Seven strictly correlated electrons in a row of four model atoms

On a continuous line, the density ρ is a sum of normalized peaks, with weights 1.5 for exp(−|x|), 3 for exp(−2|x − 5|), 1 for exp(−3|x − 10|) and 1.5 for exp(−|x − 14|). Pairs at distance d repel with w = 1/(d + 1). V is the least mean repulsion of any plan, a joint distribution of the seven positions with density ρ.

Bounds on the repulsion are rounded outwards (lower ones down, upper ones up). Gaps come from the printed numbers.

Let N(x) be the mean number to the left of x. For falling, convex w, Seidl's plan is optimal (Colombo, De Pascale and Di Marino): draw t uniformly from (0, 1), and put the electrons where N(x) = t, t + 1, t + 2, t + 3, t + 4, t + 5 and t + 6. It keeps the count in every interval as steady as whole numbers allow. Here the electrons' territories meet at x = 0.41, 4.46, 5.00, 5.55, 9.99 and 13.59.

To bound its energy, cut t into K equal slices. Since w is convex, a pair's mean repulsion in a slice is at least w at its mean distance (Jensen), and at most the chord of w there, drawn across all distances that the positions' ranges allow (w at the least, if they are unbounded). For K = 5, with the chords from unrounded positions:
t | ranges of the positions | mean positions | repulsion ≥ | ≤
0 to 0.2 | −∞ to −1.32, 0.41 to 0.91, 4.46 to 4.62, 5.00 to 5.07, 5.55 to 5.81, 9.99 to 10.15, 13.59 to 13.93 | −2.322, 0.639, 4.546, 5.037, 5.669, 10.066, 13.772 | 4.247 | 4.444
0.2 to 0.4 | −1.32 to −0.63, 0.91 to 1.98, 4.62 to 4.75, 5.07 to 5.16, 5.81 to 6.36, 10.15 to 10.47, 13.93 to 14.22 | −0.935, 1.359, 4.689, 5.114, 6.034, 10.288, 14.072 | 4.326 | 4.390
0.4 to 0.6 | −0.63 to −0.22, 1.98 to 3.73, 4.75 to 4.85, 5.16 to 5.26, 6.36 to 9.44, 10.47 to 12.00, 14.22 to 14.63 | −0.41, 3.00, 4.80, 5.21, 7.96, 11.04, 14.41 | 4.118 | 4.463
0.6 to 0.8 | −0.22 to 0.07, 3.73 to 4.21, 4.85 to 4.93, 5.26 to 5.38, 9.44 to 9.82, 12.00 to 13.08, 14.63 to 15.32 | −0.07, 4.01, 4.89, 5.32, 9.66, 12.64, 14.94 | 4.245 | 4.306
0.8 to 1 | 0.07 to 0.41, 4.21 to 4.46, 4.93 to 5.00, 5.38 to 5.55, 9.82 to 9.99, 13.08 to 13.59, 15.32 to ∞ | 0.228, 4.346, 4.967, 5.463, 9.911, 13.361, 16.322 | 4.187 | 4.371

Averaging over the slices, with the last upper bound standing for V in gap/V:
K | V ≥ | V ≤ | gap/V | time
1 | 3.95 | 7.34 | 80% | 0.02 s
2 | 4.20 | 4.91 | 17% | 0.03 s
5 | 4.2246 | 4.3948 | 4.0% | 0.07 s
20 | 4.2490 | 4.2660 | 0.40% | 0.3 s
100 | 4.25090 | 4.25245 | 0.036% | 1 s
500 | 4.251062 | 4.251243 | 0.0043% | 6 s

The dual certificate is the Kantorovich potential u, whose slope at x is the leftward force from the other electrons when one is at x. With u(−∞) = 0, uncertified and from unrounded positions:
x | ρ | N(x) | the others | u′ | u
−3 | 0.037 | 0.037 | 0.5, 4.5, 5.0, 5.6, 10.0, 13.7 | 0.10 | 0.69
−1.5 | 0.17 | 0.167 | 0.8, 4.6, 5.1, 5.8, 10.1, 13.9 | 0.15 | 0.87
0 | 0.75 | 0.750 | 4.1, 4.9, 5.3, 9.8, 12.9, 15.1 | 0.11 | 1.09
1.5 | 0.17 | 1.334 | −0.8, 4.7, 5.1, 6.1, 10.3, 14.1 | 0.06 | 1.18
3 | 0.092 | 1.490 | −0.4, 4.8, 5.2, 7.5, 10.8, 14.4 | 0.23 | 1.38
4.5 | 1.1 | 2.044 | −2.8, 0.5, 5.0, 5.6, 10.0, 13.7 | 0.64 | 1.99
6 | 0.41 | 4.295 | −0.9, 1.3, 4.7, 5.1, 10.3, 14.1 | −0.47 | 1.71
7.5 | 0.023 | 4.491 | −0.4, 3.0, 4.8, 5.2, 10.8, 14.4 | −0.14 | 1.29
9 | 0.081 | 4.529 | −0.3, 3.4, 4.8, 5.2, 11.2, 14.5 | 0.01 | 1.21
10.5 | 0.36 | 5.411 | −0.6, 2.1, 4.8, 5.2, 6.4, 14.2 | −0.06 | 1.18
12 | 0.11 | 5.600 | −0.2, 3.7, 4.8, 5.3, 9.4, 14.6 | −0.05 | 1.06
13.5 | 0.45 | 5.955 | 0.3, 4.4, 5.0, 5.5, 10.0, 16.8 | −0.03 | 1.03
15 | 0.28 | 6.724 | 0.0, 4.1, 4.9, 5.3, 9.7, 12.8 | −0.15 | 0.88
16.5 | 0.062 | 6.938 | 0.3, 4.4, 5.0, 5.5, 9.9, 13.5 | −0.10 | 0.69
18 | 0.014 | 6.986 | 0.4, 4.4, 5.0, 5.5, 10.0, 13.6 | −0.06 | 0.56

Moving the peaks, with their shapes fixed (K = 200):
centres | V ≥ | V ≤
0, 2.5, 5, 7 | 6.09431 | 6.09509
0, 3.75, 7.5, 10.5 | 4.92198 | 4.92263
0, 7.5, 15, 21 | 3.52976 | 3.53041
0, 10, 20, 28 | 3.15141 | 3.15218